CH₃ torsion in 2-acetylthiophene: the A–E splitting

The CH₃ group of 2-acetylthiophene (SMILES CC(=O)c1cccs1), with the dihedral S–C–C–O near 0°, turns about its C–C bond. In cm⁻¹, on 2π-periodic functions,

H = −5.3 d²/dφ² + V, V = 326(1 − cos 3φ)/2 − 9(1 − cos 6φ)/2.

V was fitted to MP2/def2-TZVP energies along a relaxed scan, and F = 5.3 comes from the reduced moment of inertia; the rounded numbers define H.

H mixes the waves exp(imφ) only within a class of m modulo 3. Let E_A and E_E be the lowest levels for m ≡ 0 and m ≡ 1, and bound δ = E_E − E_A. All claims are about this model, not about experiment.

Bounds, including derived ones, are rounded outwards (lower ones down, upper ones up). Widths, ratios and the difference of two Ritz values come from the printed numbers.

With c = cos 3φ, V = 154 − 163c + 9c² ≥ 0. The positive function exp(bc) has local energy Hψ/ψ = V + 47.7(bc − b²(1 − c²)). At b = 1.1 that is 96.283 − 110.53c + 66.717c², least at c = 0.828, so by Barta's inequality both levels are at least 50.50.

In plane waves the diagonal is 5.3m² + 158.5, and m is coupled to m ± 3 by −81.5 and to m ± 6 by 2.25. For E_E keep the 3 waves m = −2, 1, 4, whose diagonal entries are 179.7, 163.8, 243.3. The lowest eigenvector of this block is about (0.548, 0.761, 0.347), and gives E_E ≤ 68.0.

Since V ≥ 0 and E_E ≤ 68, on the omitted waves H − E_E is at least the diagonal matrix 5.3m² − 68, which is 64.5 at m = −5, 191.7 at m = 7, 271.2 at m = −8 and 462 at m = 10, and larger beyond. Eliminating them (a Schur complement) therefore takes at most Σₘ H_am H_mb/(5.3m² − 68) from the block, as a matrix in a and b. The corners lose 81.5²/64.5 + 2.25²/271.2 = 103.00 at m = −2 and 81.5²/191.7 + 2.25²/462 = 34.660 at m = 4; the off-diagonal entries beside them lose −2.84 and −0.957, and the diagonal loses 0.105 at m = 1. With 20.9 subtracted from its diagonal, the lowered block has the positive pivots 55.80, 31.92, 0.10. So E_E ≥ 20.9.

Keeping more waves of least |m| in each class gives:

waves | E_A | E_E | δ | width/final δ | time
1 | ≤ 158.5 | ≤ 163.9 | no bound | – | 1 ms
3 | [43.7, 65.6] | [20.9, 68.0] | [−45, 25] | 2500 | 9 ms
5 | [56.45, 56.92] | [56.27, 57.22] | [−0.7, 0.8] | 54 | 20 ms
7 | [56.5953, 56.5993] | [56.621, 56.633] | [0.021, 0.038] | 0.62 | 30 ms
9 | [56.5960703, 56.5960791] | [56.623597, 56.623638] | [0.027517, 0.027568] | 0.0019 | 50 ms
11 | [56.59607145, 56.59607146] | [56.62360315, 56.62360319] | [0.02753169, 0.02753174] | 1.8×10⁻⁶ | 60 ms

With 1 wave the omitted floor, 47.7 at |m| = 3, is not above the rounded upper bound 158.5, so E_A has no Schur bound. Barta's bound misses E_A by 6.1, or 220 times δ, and the Schur bound overtakes it with 5 waves. The two levels' brackets separate with 7 waves. The difference of two Ritz values is no bound: with 5 waves it is 0.30. For 2-acetylthiophene the splitting is 825.37 to 825.39 MHz, 0.00519 of the free rotor's value 5.3 cm⁻¹.

Changing one thing at a time:

change | waves | E_A | δ | lower end/0.02753169
CD₃ (F = 2.69) | 13 | [40.831, 40.832] | [0.0003766, 0.0003767] | 0.0137
CT₃ (F = 1.82) | 17 | [33.754, 33.755] | [1.539×10⁻⁵, 1.540×10⁻⁵] | 0.000559
cos 6φ term dropped | 11 | [59.183, 59.184] | [0.0252699, 0.0252706] | 0.918
coefficient 326 lowered to 280 | 11 | [51.857, 51.858] | [0.05238, 0.05239] | 1.90
coefficient 326 raised to 370 | 11 | [60.805, 60.806] | [0.01537, 0.01538] | 0.558

Without the term in cos 6φ H is Mathieu's operator with q = 326/47.7 ≈ 6.83438. The deep-well formula 286.2·√(2/π)·q^(3/4)·exp(−4√q) gives 0.02775, which is 1.10 times the certified 0.0252699.

Gaps and ratios use the printed bounds unless stated. Intermediate decimals and uncertified values are each rounded from full precision. The final splitting is the row with 11 waves.